Spectral gap of a quantum graph with 14 vertices and 20 wires

The wires are AB, AD, CJ, DG, HK of length 1; AG, BE, BK, DH, GM, JN, KL of length 2; BC, CE, EL, FI of length 3; EF, FH, IJ, IL of length 4. The Hamiltonian is −d²/dx², with ψ continuous and outgoing slopes that add up to zero at each vertex, so λ₁ = 0. Bound the gap λ₂. Does deleting a wire raise it or lower it?

Bounds are rounded outwards (lower ones down, upper ones up). Percentages and ratios come from the printed bounds.

Cutting GM or JN disconnects the graph, so rearrangement compares it only with an interval of the same length 47 (Nicaise): λ₂ ≥ π²/2209 ≥ 0.00446.

From above, take ψ linear on each wire, with A = 7, B = 3, C = −4, D = 8, E = −1, F = −3, G = 10, H = 4, I = −6, J = −7, K = 3, L = −1, M = 12, N = −8.

wire | ℓ | ∫ψ′² | ∫ψ | ∫ψ²
AB | 1 | 16 | 5 | 79/3
AD | 1 | 1 | 15/2 | 169/3
AG | 2 | 9/2 | 17 | 146
BC | 3 | 49/3 | −3/2 | 13
BE | 2 | 8 | 2 | 14/3
BK | 2 | 0 | 6 | 18
CE | 3 | 3 | −15/2 | 21
CJ | 1 | 9 | −11/2 | 31
DG | 1 | 4 | 9 | 244/3
DH | 2 | 8 | 12 | 224/3
EF | 4 | 1 | −8 | 52/3
EL | 3 | 0 | −3 | 3
FH | 4 | 49/4 | 2 | 52/3
FI | 3 | 3 | −27/2 | 63
GM | 2 | 2 | 22 | 728/3
HK | 1 | 1 | 7/2 | 37/3
IJ | 4 | 1/4 | −26 | 508/3
IL | 4 | 25/4 | −14 | 172/3
JN | 2 | 1/2 | −15 | 338/3
KL | 2 | 8 | 2 | 14/3
all | 47 | 1249/12 | −6 | 1172

With its mean removed, λ₂ ≤ (1249/12)/(1172 − (−6)²/47) = 58703/660576 ≤ 0.08887.

On all such functions, ∫ψ′² − 0.087∫ψ² has the diagonal (2.384, 2.101, 1.464, 2.384, 1.069, 0.5143, 1.855, 1.547, 0.5143, 1.547, 1.855, 0.8223, 0.442, 0.442) and the off-diagonals −1.0145 for ℓ = 1, −0.529 for ℓ = 2, −0.3768 for ℓ = 3 and −0.308 for ℓ = 4. Of its pivots 2.38, 1.67, 1.38, 1.83, 0.706, 0.380, 0.696, 0.787, −0.063, 7.45, 1.59, 1.34, 0.072, 0.020, one is negative, so these functions' gap exceeds 0.087. The rest of a general ψ vanishes at the vertices, adds its energy without a cross term, and costs at least π²/16. By Cauchy–Schwarz, 1/λ₂ ≤ 1/0.087 + 16/π², so λ₂ ≥ 0.07624. Dividing the wires into equal elements, the same two arguments give:

length | nodes | lower | upper | width/upper | time
1 | 41 | 0.08408 | 0.08481 | 0.86% | 3 ms
1/2 | 88 | 0.08418 | 0.08437 | 0.23% | 6 ms
1/4 | 182 | 0.084206 | 0.084252 | 0.055% | 20 ms
1/8 | 370 | 0.084212 | 0.084225 | 0.015% | 0.1 s

On a wire of length ℓ, a solution of energy k² is fixed by its end values, which allows an exact count. The number of levels below k² is Σ⌊kℓ/π⌋ plus the number of negative Gaussian pivots of the vertex matrix with diagonal Σ cot kℓ and off-diagonals −1/sin kℓ.

Here every kℓ is below π, so only the pivots count.

k | pivots, A to N | count
0.29019 | 8.22, 5.76, 4.74, 6.33, 2.39, 1.21, 2.39, 2.49, −0.666, 11.4, 4.92, 4.40, 0.210, 0.00035 | 1
0.2902 | 8.22, 5.76, 4.74, 6.33, 2.39, 1.21, 2.39, 2.49, −0.667, 11.4, 4.92, 4.40, 0.210, −9.2×10⁻⁵ | 2

The count alone gives 0.0842102 ≤ λ₂ ≤ 0.0842161, and its lower bound is 19 times the first one. The elements' best lower bound is sharper, so in all 0.084212 ≤ λ₂ ≤ 0.0842161.

Deleting a wire removes both a connection and some length. The same count is repeated for each wire that lies on a loop.

deleted | trial ψ at its vertices | new λ₂ ≥ | new λ₂ ≤ | change of midpoint
BC | 3, −4 | 0.062464 | 0.062465 | −26%
FH | −3, 4 | 0.068151 | 0.068152 | −19%
IL | −6, −1 | 0.074490 | 0.074491 | −12%
AB | 7, 3 | 0.042980 | 0.042981 | −49%
BE | 3, −1 | 0.069722 | 0.069723 | −17%
DH | 8, 4 | 0.067632 | 0.067633 | −20%
KL | 3, −1 | 0.066281 | 0.066282 | −21%
AG | 7, 10 | 0.089294 | 0.089295 | +6.0%
CE | −4, −1 | 0.078098 | 0.078099 | −7.3%
CJ | −4, −7 | 0.038499 | 0.038500 | −54%
FI | −3, −6 | 0.069997 | 0.069998 | −17%
DG | 8, 10 | 0.079782 | 0.079783 | −5.3%
EF | −1, −3 | 0.083358 | 0.083359 | −1.0%
AD | 7, 8 | 0.085212 | 0.085213 | +1.2%
HK | 4, 3 | 0.076648 | 0.076649 | −9.0%
IJ | −6, −7 | 0.078730 | 0.078731 | −6.5%
BK | 3, 3 | 0.085542 | 0.085543 | +1.6%
EL | −1, −1 | 0.084298 | 0.084299 | +0.10%

Among these, the largest rise is 6.0%, for AG, and the largest fall is 54%, for CJ.